A conformal image of the disc, of degree 4

The region is the image of |z| < 1 under f = z + 3z²/8 + z³/12 + z⁴/16. Bound the lowest eigenvalue λ of the continuum −∇² with a hard wall.

Bounds are rounded outwards (lower ones down, upper ones up). Gaps and percentages come from the printed bounds.

Here f′ = 1 + 3z/4 + z²/4 + z³/4. As (1 − z)f′ = 1 − z/4 − z²/2 − z⁴/4 has a positive real part, f is close-to-convex and so one-to-one (Kaplan). Pulled back to the disc, with z = r exp(iθ), the problem is −∇²ψ = λ|f′|²ψ. The area is π(1 + 9/32 + 1/48 + 1/64) ≤ 1.31771π, so with j = 2.4048255…, Faber–Krahn gives λ ≥ j²/1.31771 ≥ 4.388. The trial state 1 − r² gives λ ≤ 1/(1/6 + 3/128 + 1/960 + 1/1920) ≤ 5.218. The torsion function solves −∇²w₁ = |f′|² term by term:

source | term of w₁ | ∫source×w₁/π
1 | (1 − r²)/4 | 289/1920
9r²/16 | 9(1 − r⁴)/256 | 0.0288574
r⁴/16 | (1 − r⁶)/576 | 0.0016248
r⁶/16 | (1 − r⁸)/1024 | 0.0009836
3r/2 × cos θ | 3(r − r³)/16 × cos θ | 69/2560
3r³/8 × cos θ | (r − r⁵)/64 × cos θ | 0.0034017
r⁵/8 × cos θ | (r − r⁷)/384 × cos θ | 0.0006848
r²/2 × cos 2θ | (r² − r⁴)/24 × cos 2θ | 0.0012587
3r⁴/8 × cos 2θ | 3(r² − r⁶)/256 × cos 2θ | 0.0005737
r³/2 × cos 3θ | (r³ − r⁵)/32 × cos 3θ | 1/2560

The last column adds up to m₁ ≤ 0.21525. The disc with the same torsional rigidity πm₁ has a lower level (Kohler-Jobin), so λ ≥ j²/√(8m₁) ≥ 4.4070. Iterate −∇²wₙ₊₁ = |f′|²wₙ exactly, with mₙ = ∫|f′|²wₙ/π and m₀ = area/π. Then wₙ has the energy m₂ₙ₋₁/m₂ₙ, an upper bound, and the variance m₂ₙ₋₂/m₂ₙ − (m₂ₙ₋₁/m₂ₙ)². From below, Payne–Rayner's (∫ψ)² ≥ (4π/λ)∫ψ² gives λ²ⁿ⁺¹ ≥ 4/m₂ₙ, and Temple can use λ₂ ≥ 8.77, twice Faber–Krahn's bound (Krahn–Szegő).

n | m₂ₙ₋₁ | m₂ₙ | variance | Payne–Rayner | Temple | upper | Temple's gap/upper | time so far
1 | 0.2152492 | 0.04698075 | 7.06 | 4.3992 | 2.896 | 4.582 | 37% | 2 ms
2 | 0.01057840 | 0.002393872 | 0.098 | 4.4115 | 4.396 | 4.419 | 0.52% | 8 ms
3 | 0.0005422167 | 0.0001228338 | 0.0033 | 4.4124 | 4.41348 | 4.41424 | 0.017% | 30 ms

The best mixtures of the first two, three and four iterates put λ in [4.404, 4.415], [4.414033, 4.414060] and [4.414058, 4.414059]. Against the last upper bound, Faber–Krahn is 0.59% too low, and Kohler-Jobin 0.16%.